Three qubits on a triangle with XX coupling, and one mode with anisotropic coupling

With Pauli matrices X, Y, Z and an untruncated oscillator a, in units of a's quantum,
H = 0.5(Z₁ + Z₂ + Z₃) − 0.5(X₁X₂ + X₁X₃ + X₂X₃) + a†a + [(0.8X₂ − 0.4iY₂)a† + h.c.].
Bound the ground energy E from below, by sums of squares and by constraints on the ground state's moments.

Bounds are rounded outwards (lower ones down, upper ones up). Gaps and percentages come from the printed numbers.

H is real and commutes with Z₁Z₂Z₃(−1)^(a†a) and the relabelling (3 → 1, 1 → 3). A Ritz state with up to 10 quanta gives E ≤ −2.47306324, which is S ≈ 0.473 below the uncoupled level at −2.000. Dropping the square A†A with A = 0.8X₂ − 0.4iY₂ + a leaves −0.8 + 0.5(Z₁ + Z₃) − 0.14Z₂ − 0.5(X₁X₂ + X₁X₃ + X₂X₃), so E ≥ −2.5985, a gap of 0.27 S.

Any other squares A†A may be dropped too, if what remains acts on the qubits alone. Letting A combine a, a† and qubit operators of the same symmetry gives −2.4973, closing 81% of that gap. Further terms in A, the best pair first, with the runners-up in brackets:
Z₁Z₂Z₃a and Z₁Z₂Z₃a†: −2.4787, 96% closed (in their place, the pair with Y₁Z₂Y₃a would reach about −2.4792 and that with Z₂a −2.4800).
Z₂a and Z₂a†: −2.4770, 97% closed (in their place, the pair with Z₁Z₃a would reach about −2.4770 and that with Y₁Y₃a −2.4773).

Pruned and rounded, such a certificate is H = R + Σ Qᵢⱼvᵢ†vⱼ, with Q positive semidefinite and given by its lower triangle:
v = (X₂, iY₂, X₁Z₂ + Z₂X₃, iX₁Y₂X₃, iZ₁Y₂Z₃, a, a†),
Q = [0.643; −0.238, 0.273; 0.009, −0.124, 0.081; 0.038, 0.06, −0.049, 0.034; −0.015, −0.024, 0.02, −0.013, 0.006; 0.786, −0.34, 0.043, 0.027, −0.011, 0.975; 0.014, 0.06, −0.043, 0.027, −0.011, 0, 0.025].
Expanding reproduces H's terms with oscillators, here up to adjoints and relabelling:
X₂a: 0.786 + 0.014 = 0.8
iY₂a: 0.34 + 0.06 = 0.4
a†a: 0.975 + 0.025 = 1
X₁Z₂a: 0.043 − 0.043 = 0
iX₁Y₂X₃a: −0.027 + 0.027 = 0
iZ₁Y₂Z₃a: 0.011 − 0.011 = 0
What remains is R = −1.143 + 0.5(Z₁ + Z₃) + 0.024Z₂ − 0.154(X₁X₂ + X₂X₃) − 0.782X₁X₃ − 0.026Y₁Y₃ + 0.048Z₁Z₃ + 0.076X₁Z₂X₃ − 0.03Z₁Z₂Z₃, whose lowest eigenvalue gives E ≥ −2.512. This short version closes 69% of the first gap.

Allowing every A that is linear in the oscillator is the same as minimizing ⟨H⟩ over moments of degree 2 with all ⟨A†A⟩ ≥ 0, and gives −2.4730647. An eigenstate also has ⟨[H, O]⟩ = 0.
A ground state has ⟨O†[H, O]⟩ ≥ 0 as well, since O cannot lower its energy. One case limits the fourth moment:
O = a²: ⟨1.6X₂a†²a − 0.8iY₂a†²a + 2a†²a²⟩ ≤ 0.

In the table O runs over the products whose commutator fits the degree, and ⟨Oᵢ†[H, Oⱼ]⟩ is a positive matrix. A row keeps the bound from a subset of its constraints if that came out higher.
constraints | moments | lower bound | gap/S | time
degree 2: squares | 67 | −2.4730647 | 3.1e-6 | 20 ms
and [H, O] | 67 | −2.47306335 | 2.3e-7 | 30 ms
and O†[H, O] | 67 | −2.47306335* | 2.3e-7 | 0.2 s
degree 4: squares alone | 161 | −2.4730647 | 3.1e-6 | 70 ms
and O†[H, O] for O = a² | 161 | −2.47306329 | 1.1e-7 | 0.1 s
and [H, O] | 161 | −2.47306326* | 4.2e-8 | 0.2 s
and O†[H, O] | 161 | −2.47306326* | 4.2e-8 | 2 s
*Proved, but the solver was too inaccurate to tell whether these constraints give more.
Squares of degree 4 alone gain nothing, as their quartic terms cannot cancel. The solver's residuals are bounded with the ground state's ‖aᵏψ‖ ≤ 1.2ᵏ, which follows from taking those powers for O. Maximizing ⟨H⟩ under the last row's constraints gives E ≤ −2.47277 with no trial state.

With ⟨H⟩ held below the Ritz bound, the sixth row encloses these moments of the equal mixture of ground states:
moment | first row's optimum (uncertified) | proved
⟨Z₁⟩ | −0.514 | [−0.5141, −0.5140]
⟨Z₂⟩ | −0.110 | [−0.1103, −0.1102]
⟨X₁X₂⟩ | 0.829 | [0.8286, 0.8287]
⟨X₁X₃⟩ | 0.765 | [0.7650, 0.7651]
⟨X₂a⟩ | −0.761 | [−0.7612, −0.7611]
⟨iY₂a⟩ | −0.136 | [−0.1356, −0.1355]
⟨a²⟩ | 0.555 | [0.5547, 0.5548]
⟨a†a⟩ | 0.634 | [0.6335, 0.6336]